A lower bound worked in full for H₂CNNO, (4e, 4o)

The model geometry is Cs, with these bond lengths in Å: C–N1 1.26; N1–N2 1.20; N2–O 1.21; each C–H 1.08. Angles: N2–N1–C 154°, O–N2–N1 134°, H1–C–N1 120°. Dihedrals: N2–N1–C–H1 −93°, O–N2–N1–C 180°. H is the Coulomb Hamiltonian of 4 electrons in the 4 natural orbitals of a ¹A′ CASSCF/cc-pVDZ solution, with 13 inner orbitals (11 a′, 2 a″) kept full.

Orbitals (Cs labels; main atomic weights):
1 (a″): mixed; O 2p 69%, N2 2p 16%
2 (a′): π(C–N1); C 2p 48%, N1 2p 43%
3 (a′): π*(C–N1); C 2p 51%, N1 2p 38%
4 (a″): π*(N1–N2, N2–O); N2 2p 48%, O 2p 28%

With E_pq = Σ_σ a†_pσ a_qσ, and leaving out the constant energy of the nuclei and inner orbitals, H = Σ h_pq E_pq + ½ Σ (pq|rs)(E_pq E_rs − δ_qr E_ps). The integrals below, rounded to whole millihartrees (mEh), define this finite model, whose lower bounds say nothing about the continuum. Those not related to them by permutation symmetry are zero.
h₁₁ = −1548, h₂₂ = −1455, h₃₃ = −1161, h₄₄ = −1189, h₁₄ = −22, h₂₃ = −153
(11|11) = 563, (22|22) = 482, (33|33) = 504, (44|44) = 548, (11|22) = 255, (11|33) = 261, (11|44) = 526, (22|33) = 482, (22|44) = 294, (33|44) = 302
(12|12) = 4, (13|13) = 3, (14|14) = 174, (23|23) = 150, (24|24) = 6, (34|34) = 5
(11|14) = 138, (11|23) = 69, (12|13) = 3, (12|24) = −4, (12|34) = −3, (13|24) = −3, (13|34) = −3, (14|22) = −68, (14|23) = −19, (14|33) = −68, (14|44) = 72, (22|23) = 16, (23|33) = 12, (23|44) = 83, (24|34) = 5

Enclose its lowest singlet energy E by a trial state and a certificate short enough to check.

Energy bounds are rounded outwards (lower ones down, upper ones up), and floors on eigenvalues and the certificate's constant are rounded down. Gaps come from the printed energies.

The determinant Φ with occupations |2200⟩ has E₀ = 2h₁₁ + 2h₂₂ + (11|11) + (22|22) + 4(11|22) − 2(12|12) = −3949. These orthogonal functions have its spin:
E₄₁²Φ/2, with coupling to Φ (14|14) = 174, lies −2h₁₁ + 2h₄₄ − (11|11) + (44|44) − 4(11|22) + 4(22|44) + 2(12|12) − 2(24|24) = 855 above it
E₃₂²Φ/2, with coupling to Φ (23|23) = 150, lies −2h₂₂ + 2h₃₃ − (22|22) + (33|33) − 4(11|22) + 4(11|33) + 2(12|12) − 2(13|13) = 636 above it
E₃₁²E₄₂²Φ/4, with coupling to Φ 0
On Φ and these, H − E₀ has the lower triangle [0; 174, 855; 150, 0, 636; 0, 150, 174, 1499]. The coefficients 1, −0.2, −0.22, 0.04 give E ≤ −3949 − 73.6816/1.09 ≤ −4016.59. Full CI, which is numerically exact, gives E ≤ −4017.208, so the correlation energy E₀ − E is 68.208 mEh.

On 4 electrons, H is a sum over pairs of K = (h + h′)/3 + v, where h and h′ act on the pair's two electrons and v is their repulsion. A singlet has on average 3 singlet and 3 triplet pairs. Each costs at least K's lowest eigenvalue for its spin (the D condition). The normalized pair 11 has 2×(−1548)/3 + 563 = −469.0, and 12 has (−1548 − 1455)/3 + 255 ± 4. Here are K's blocks, as rounded lower triangles, each with a floor on its eigenvalues that was proved by exact elimination.
Singlet 11, 14, 22, 23, 33, 44: [−469.0; 184.8, −212.3; 4.0, −5.7, −488.0; 4.2, −6.0, −49.5, −240.0; 3.0, −4.2, 150.0, −55.2, −270.0; 174.0, 91.5, 6.0, 7.1, 5.0, −244.7] ≥ −606.4
Singlet 12, 13, 24, 34: [−742.0; 21.0, −639.0; −79.3, −22.0, −581.3; −22.0, −78.3, 37.0, −476.3] ≥ −775.5
Triplet 12, 13, 24, 34: [−750.0; 15.0, −645.0; 71.3, 16.0, −593.3; 16.0, 72.3, 27.0, −486.3] ≥ −778.2
Triplet 14: at least −560.4
Triplet 23: −540.0
So E ≥ −3×775.5 − 3×778.2 = −4661.1, a gap of 944% of the correlation energy.

Holes give the Q condition. The full shell has the Fock elements F₁₁ = −1548 + 563 + 2×255 − 4 + 2×261 − 3 + 2×526 − 174 = 918, F₂₂ = −1455 + 482 + 2×255 − 4 + 2×482 − 150 + 2×294 − 6 = 929, F₃₃ = −1161 + 504 + 2×261 − 3 + 2×482 − 150 + 2×302 − 5 = 1275, F₄₄ = −1189 + 548 + 2×526 − 174 + 2×294 − 6 + 2×302 − 5 = 1418, F₁₄ = −77 and F₂₃ = 171, and the energy tr(h + F) = −813. Its 4 holes have −F for h and the same repulsion, and form 3 singlet and 3 triplet pairs.
Singlet 11, 14, 22, 23, 33, 44: [−49.0; 231.5, −78.7; 4.0, −5.7, −137.3; 4.2, −6.0, −58.0, −102.7; 3.0, −4.2, 150.0, −63.6, −346.0; 174.0, 138.1, 6.0, 7.1, 5.0, −397.3] ≥ −475.8
Singlet 12, 13, 24, 34: [−356.7; 15.0, −467.0; −46.3, −22.0, −482.3; −22.0, −45.3, 31.0, −590.7] ≥ −610.1
Triplet 12, 13, 24, 34: [−364.7; 9.0, −473.0; 38.3, 16.0, −494.3; 16.0, 39.3, 21.0, −600.7] ≥ −614.3
Triplet 14: at least −426.7
Triplet 23: at least −402.7
So E ≥ −813 − 3×610.1 − 3×614.3 = −4486.2, a gap of 688%.

Subtracting squares first does better. Let γ_pq = ⟨E_pq⟩ and Γ_pq,rs = Σ_στ ⟨a†_pσ a†_qτ a_sτ a_rσ⟩ = Γ_qp,sr = Γ_rs,pq in a real state, so that ⟨H⟩ = Σ h_pq γ_pq + ½ Σ (pr|qs) Γ_pq,rs. ‖B‖² is ⟨B†B⟩ summed over any spin components, P†_pq = a†_p↑a†_q↓ + a†_q↑a†_p↓ (one term if p = q), and σ_pq = a†_p σ a_q with Pauli's matrices.
s₁ = ‖P†₁₁ + 0.51P†₁₄ + 0.2P†₄₄‖² = 1.5602 − 1.2601γ₁₁ − 0.3001γ₄₄ − 1.224γ₁₄ + 0.5Γ₁₁,₁₁ + 0.2601Γ₁₄,₁₄ + 0.2601Γ₁₄,₄₁ + 0.02Γ₄₄,₄₄ + 1.02Γ₁₁,₁₄ + 0.2Γ₁₁,₄₄ + 0.204Γ₁₄,₄₄
s₂ = ‖P†₂₂ − 0.28P†₂₃ + 0.22P†₃₃‖² = 1.2052 − 1.0784γ₂₂ − 0.1268γ₃₃ + 0.6832γ₂₃ + 0.5Γ₂₂,₂₂ + 0.0784Γ₂₃,₂₃ + 0.0784Γ₂₃,₃₂ + 0.0242Γ₃₃,₃₃ − 0.56Γ₂₂,₂₃ + 0.22Γ₂₂,₃₃ − 0.1232Γ₂₃,₃₃
s₃ = ‖E₂₃ + 0.22E₃₂ + 0.05E₄₄ − 0.05E₄₁‖² = 0.0025γ₁₁ + 0.0484γ₂₂ + γ₃₃ + 0.0025γ₄₄ − 0.005γ₁₄ + 0.0025Γ₁₄,₄₁ + 1.0484Γ₂₃,₃₂ + 0.0025Γ₄₄,₄₄ − 0.1Γ₁₂,₄₃ − 0.022Γ₁₃,₄₂ − 0.005Γ₁₄,₄₄ + 0.44Γ₂₂,₃₃ + 0.122Γ₂₄,₃₄
s₄ = ‖E₁₄ + 0.21E₄₁ − 0.16E₂₃ − 0.09E₃₂‖² = 0.0441γ₁₁ + 0.0081γ₂₂ + 0.0256γ₃₃ + γ₄₄ + 1.0441Γ₁₄,₄₁ + 0.0337Γ₂₃,₃₂ + 0.42Γ₁₁,₄₄ − 0.2472Γ₁₂,₄₃ − 0.3578Γ₁₃,₄₂ + 0.0288Γ₂₂,₃₃
s₅ = ‖E₁₂ + 0.66E₁₃ + 0.31E₂₁‖² = 0.0961γ₁₁ + γ₂₂ + 0.4356γ₃₃ + 1.32γ₂₃ + 1.0961Γ₁₂,₂₁ + 0.4356Γ₁₃,₃₁ + 0.62Γ₁₁,₂₂ + 0.4092Γ₁₁,₂₃ + 1.32Γ₁₂,₃₁
s₆ = ‖σ₂₃ − 0.22σ₃₂ + 0.05σ₄₁‖² = 0.0075γ₁₁ + 0.1452γ₂₂ + 3γ₃₃ − 0.005Γ₁₄,₁₄ − 0.0025Γ₁₄,₄₁ − 2.0968Γ₂₃,₂₃ − 1.0484Γ₂₃,₃₂ − 0.2Γ₁₂,₃₄ − 0.1Γ₁₂,₄₃ + 0.044Γ₁₃,₂₄ + 0.022Γ₁₃,₄₂ + 1.32Γ₂₂,₃₃
s₇ = ‖σ₂₂ + 0.42σ₁₄‖² = 3γ₂₂ + 0.5292γ₄₄ − 0.3528Γ₁₄,₁₄ − 0.1764Γ₁₄,₄₁ − 3Γ₂₂,₂₂ − 1.68Γ₁₂,₂₄ − 0.84Γ₁₂,₄₂
s₈ = ‖P†₁₄ − 0.49P†₁₁ − 0.1P†₄₄‖² = 2.2501 − 1.2401γ₁₁ − 1.01γ₄₄ + 1.18γ₁₄ + 0.12005Γ₁₁,₁₁ + Γ₁₄,₁₄ + Γ₁₄,₄₁ + 0.005Γ₄₄,₄₄ − 0.98Γ₁₁,₁₄ + 0.049Γ₁₁,₄₄ − 0.2Γ₁₄,₄₄

In ⟨H⟩ − 385.3s₁ − 148.4s₂ − 147s₃ − 75s₄ − 4s₅ − 13s₆ − 4.2s₇ − 27.6s₈, these coefficients change:
constant: −1.5602×385.3 − 1.2052×148.4 − 2.2501×27.6 ≥ −842.1
γ₁₁: −1548 + 1.2601×385.3 − 0.0025×147 − 0.0441×75 − 0.0961×4 − 0.0075×13 + 1.2401×27.6 ≈ −1032.41
γ₂₂: −1455 + 1.0784×148.4 − 0.0484×147 − 0.0081×75 − 4 − 0.1452×13 − 3×4.2 ≈ −1321.18
γ₃₃: −1161 + 0.1268×148.4 − 147 − 0.0256×75 − 0.4356×4 − 3×13 ≈ −1331.85
γ₄₄: −1189 + 0.3001×385.3 − 0.0025×147 − 75 − 0.5292×4.2 + 1.01×27.6 ≈ −1123.09
γ₁₄: −44 + 1.224×385.3 + 0.005×147 − 1.18×27.6 ≈ 395.77
γ₂₃: −306 − 0.6832×148.4 − 1.32×4 ≈ −412.67
Γ₁₁,₁₁: 281.5 − 0.5×385.3 − 0.12005×27.6 ≈ 85.54
Γ₁₂,₂₁: 4 − 1.0961×4 ≈ −0.38
Γ₁₃,₃₁: 3 − 0.4356×4 ≈ 1.26
Γ₁₄,₁₄: 526 − 0.2601×385.3 + 0.005×13 + 0.3528×4.2 − 27.6 ≈ 399.73
Γ₁₄,₄₁: 174 − 0.2601×385.3 − 0.0025×147 − 1.0441×75 + 0.0025×13 + 0.1764×4.2 − 27.6 ≈ −31.72
Γ₂₂,₂₂: 241 − 0.5×148.4 + 3×4.2 = 179.4
Γ₂₃,₂₃: 482 − 0.0784×148.4 + 2.0968×13 ≈ 497.62
Γ₂₃,₃₂: 150 − 0.0784×148.4 − 1.0484×147 − 0.0337×75 + 1.0484×13 ≈ −4.65
Γ₃₃,₃₃: 252 − 0.0242×148.4 ≈ 248.41
Γ₄₄,₄₄: 274 − 0.02×385.3 − 0.0025×147 − 0.005×27.6 ≈ 265.79
Γ₁₁,₁₄: 276 − 1.02×385.3 + 0.98×27.6 ≈ −89.96
Γ₁₁,₂₂: 4 − 0.62×4 = 1.52
Γ₁₁,₂₃: 6 − 0.4092×4 ≈ 4.36
Γ₁₁,₄₄: 174 − 0.2×385.3 − 0.42×75 − 0.049×27.6 ≈ 64.09
Γ₁₂,₂₄: −8 + 1.68×4.2 ≈ −0.94
Γ₁₂,₃₁: 6 − 1.32×4 = 0.72
Γ₁₂,₃₄: −6 + 0.2×13 = −3.4
Γ₁₂,₄₂: −136 + 0.84×4.2 ≈ −132.47
Γ₁₂,₄₃: −38 + 0.1×147 + 0.2472×75 + 0.1×13 = −3.46
Γ₁₃,₂₄: −6 − 0.044×13 ≈ −6.57
Γ₁₃,₄₂: −38 + 0.022×147 + 0.3578×75 − 0.022×13 ≈ −8.22
Γ₁₄,₄₄: 144 − 0.204×385.3 + 0.005×147 + 0.2×27.6 ≈ 71.65
Γ₂₂,₂₃: 32 + 0.56×148.4 ≈ 115.1
Γ₂₂,₃₃: 150 − 0.22×148.4 − 0.44×147 − 0.0288×75 − 1.32×13 ≈ 33.35
Γ₂₃,₃₃: 24 + 0.1232×148.4 ≈ 42.28
Γ₂₄,₃₄: 166 − 0.122×147 ≈ 148.07
Sharing each, unrounded, among its equal moments gives new integrals, and a new K.
Singlet 11, 14, 22, 23, 33, 44: [−517.20; 29.67, −350.49; 1.52, −5.66, −521.98; 3.09, −6.00, −15.88, −391.36; 3.00, −4.24, 33.35, −67.37, −391.08; 64.09, 143.95, 6.00, 7.07, 5.00, −217.15] ≥ −530.57
Singlet 12, 13, 24, 34: [−529.91; 0.58, −525.83; −0.75, −7.39, −514.75; −3.43, −5.04, 10.26, −511.31] ≥ −530.66
Triplet 12, 13, 24, 34: [−529.15; −0.14, −528.34; −0.20, 0.82, −526.75; 0.03, −0.96, 0.26, −521.31] ≥ −529.18
Triplet 14: at least −287.06
Triplet 23: at least −382.07
So E ≥ −842.1 − 3×530.66 − 3×529.18 = −4021.62, a gap of 6.5%, and with the short trial state −4021.62 ≤ E ≤ −4016.59.

What each square buys, with the weights optimized afresh each time:
square | E ≥ with those up to it | E ≥ with all but it
s₁ | −4159.8 | −4470
s₂ | −4080.6 | −4104.7
s₃ | −4046.5 | −4031.6
s₄ | −4031.3 | −4033.4
s₅ | −4025.4 | −4029.3
s₆ | −4024.9 | −4022.6
s₇ | −4024.8 | −4024.9
s₈ | −4021.4 | −4024.8

A semidefinite program over all squares of aa, a†a† and a†a (DQG) certifies −4017.806 (a gap of 0.88%, in 0.02 s). Adding T1 and T2′, the sums of two squares of cubic operators whose three-electron terms cancel, gives −4017.216 (a gap of 0.012%, in 0.04 s).